A trapped particle with a non-parabolic dispersion

(a) A particle in three dimensions has the energy K + r², with ħ = 1 and K = 2p³ + p²/2, where p is the size of its momentum. Enclose its lowest level, written E₀.
(b) Enclose its lowest level with angular momentum ℓ = 1, written E₀. The rest is as in (a).
(c) Enclose its lowest level with angular momentum ℓ = 2, written E₀. The rest is as in (a).

Bounds are rounded outwards (lower ones down, upper ones up). Gaps and percentages come from the rounded numbers as printed.

(a) In momentum space the trap acts as the kinetic energy and K as the potential. Renaming p as r gives H = −∇² + V. Here V = 2r³ + r²/2. The ground state has no node, so work among radial states. Here ∇²ψ = ψ″ + 2ψ′/r, with weight r².

For real W(r), integrating ‖ψ′ + Wψ‖² by parts gives H = A†A + U, with A = d/dr + W and U = V + div W − W², where div W = W′ + 2W/r (it is enough to treat ψ that vanish near r = 0). As A†A ≥ 0, E₀ ≥ inf U, and a number lies under U if the difference can be written with no negative term.

With W = ar, U = 2r³ + (1/2 − a²)r² + 3a, and inf U is largest near a = 1.80. For W = 7r/4,
  div W = 21/4 and W² = 49r²/16
  U = 2r³ − 41r²/16 + 21/4
  U − 37/8 = 2r³ − 41r²/16 + 5/8 = (r − 17/20)²(2r + 229/295) + (289/4720)(r − 87/85)² ≥ 0
so E₀ ≥ 37/8 = 4.625.

With W = kr + b + a/r, U = 2r³ + (1/2 − k²)r² − 2bkr − 2ak − b² + 3k + (2b − 2ab)/r + (a − a²)/r², and inf U is largest near a = 0.0851, b = −0.333 and k = 2.10. For W = 2r − 1/4 + 1/(16r),
  div W = 6 − 1/(2r) + 1/(16r²) and W² = 4r² − r + 5/16 − 1/(32r) + 1/(256r²)
  U = 2r³ − 7r²/2 + r + 91/16 − 15/(32r) + 15/(256r²)
  r²(U − 19/4) = 2r⁵ − 7r⁴/2 + r³ + 15r²/16 − 15r/32 + 15/256 = (r − 1/4)²[(r − 9/10)²(2r + 299/280) + (9/280)(r − 17/15)²] + r/128 + 1/512 ≥ 0
so E₀ ≥ 19/4 = 4.75.

Upper bound. The mean energy of any trial state is at least E₀. The state ψ = e^(−a²r²/2) has ⟨rⁿ⁺²⟩/⟨rⁿ⟩ = (n + 3)/(2a²) and ⟨r⟩ = 2/(√π·a), and kinetic energy 3a²/2. So ⟨H⟩ = 3a²/2 + 8/(√π·a³) + 3/(4a²), which has a minimum near a = 1.39, and a = 7/5 gives E₀ ≤ 147/50 + 1000/(343√π) + 75/196 < 4.968.

So 4.750 ≤ E₀ ≤ 4.968, a gap of 4.4% of the zero-point energy. Numerically (uncertified) E₀ ≈ 4.9547. On the same scale the lower bounds 4.625 and 4.750 miss it by 6.7% and 4.1%, and the upper by 0.27%.

(b) Here V = 2r³ + r²/2. Writing ψ = rYf(r), with Y a spherical harmonic, makes f a radial function in 5 dimensions, with ∇²f = f″ + 4f′/r and weight r⁴.

For real W(r), integrating ‖f′ + Wf‖² by parts gives H = A†A + U, with A = d/dr + W and U = V + div W − W², where div W = W′ + 4W/r (it is enough to treat f that vanish near r = 0).

With W = ar, U = 2r³ + (1/2 − a²)r² + 5a, and inf U is largest near a = 1.97. For W = 2r,
  div W = 10 and W² = 4r²
  U = 2r³ − 7r²/2 + 10
  U − 42/5 = 2r³ − 7r²/2 + 8/5 = (r − 7/6)²(2r + 7/6) + 13/1080 ≥ 0
so E₀ ≥ 42/5 = 8.4.

With W = kr + b + a/r, U = 2r³ + (1/2 − k²)r² − 2bkr − 2ak − b² + 5k + (4b − 2ab)/r + (3a − a²)/r², and inf U is largest near a = 0.302, b = −0.871 and k = 2.54. For W = 5r/2 − 5/6 + 3/(10r),
  div W = 25/2 − 10/(3r) + 9/(10r²) and W² = 25r²/4 − 25r/6 + 79/36 − 1/(2r) + 9/(100r²)
  U = 2r³ − 23r²/4 + 25r/6 + 371/36 − 17/(6r) + 81/(100r²)
  r²(U − 347/40) = 2r⁵ − 23r⁴/4 + 25r³/6 + 587r²/360 − 17r/6 + 81/100 = (r − 3/5)²[2r(r − 6/5)² + (29/20)(r − 518/435)² + 11027/955260] + (5329/65880)(r − 1644/1825)² ≥ 0
so E₀ ≥ 347/40 = 8.675.

Upper bound. The state f = e^(−a²r²/2) has ⟨rⁿ⁺²⟩/⟨rⁿ⟩ = (n + 5)/(2a²) and ⟨r⟩ = 8/(3√π·a), and kinetic energy 5a²/2. So ⟨H⟩ = 5a²/2 + 16/(√π·a³) + 5/(4a²), which has a minimum near a = 1.44, and a = 17/12 gives E₀ ≤ 1445/288 + 27648/(4913√π) + 180/289 < 8.816.

So 8.675 ≤ E₀ ≤ 8.816, a gap of 1.6% of the height above the bottom of the well. Numerically (uncertified) E₀ ≈ 8.7937. On the same scale the lower bounds 8.400 and 8.675 miss it by 4.5% and 1.3%, and the upper by 0.25%.

(c) Here V = 2r³ + r²/2. Writing ψ = r²Yf(r), with Y a spherical harmonic, makes f a radial function in 7 dimensions, with ∇²f = f″ + 6f′/r and weight r⁶.

For real W(r), integrating ‖f′ + Wf‖² by parts gives H = A†A + U, with A = d/dr + W and U = V + div W − W², where div W = W′ + 6W/r (it is enough to treat f that vanish near r = 0).

With W = ar, U = 2r³ + (1/2 − a²)r² + 7a, and inf U is largest near a = 2.09. For W = 13r/6,
  div W = 91/6 and W² = 169r²/36
  U = 2r³ − 151r²/36 + 91/6
  U − 373/30 = 2r³ − 151r²/36 + 41/15 = (r − 7/5)²(2r + 17/15) + (49/180)(r − 48/35)² ≥ 0
so E₀ ≥ 373/30 > 12.433.

Upper bound. The state f = e^(−a²r²/2) has ⟨rⁿ⁺²⟩/⟨rⁿ⟩ = (n + 7)/(2a²) and ⟨r⟩ = 16/(5√π·a), and kinetic energy 7a²/2. So ⟨H⟩ = 7a²/2 + 128/(5√π·a³) + 7/(4a²), which has a minimum near a = 1.47, and a = 22/15 gives E₀ ≤ 1694/225 + 10800/(1331√π) + 1575/1936 < 12.921.

So 12.433 ≤ E₀ ≤ 12.921, a gap of 3.8% of the height above the bottom of the well. Numerically (uncertified) E₀ ≈ 12.9008. On the same scale the lower bound misses it by 3.6%, and the upper by 0.16%.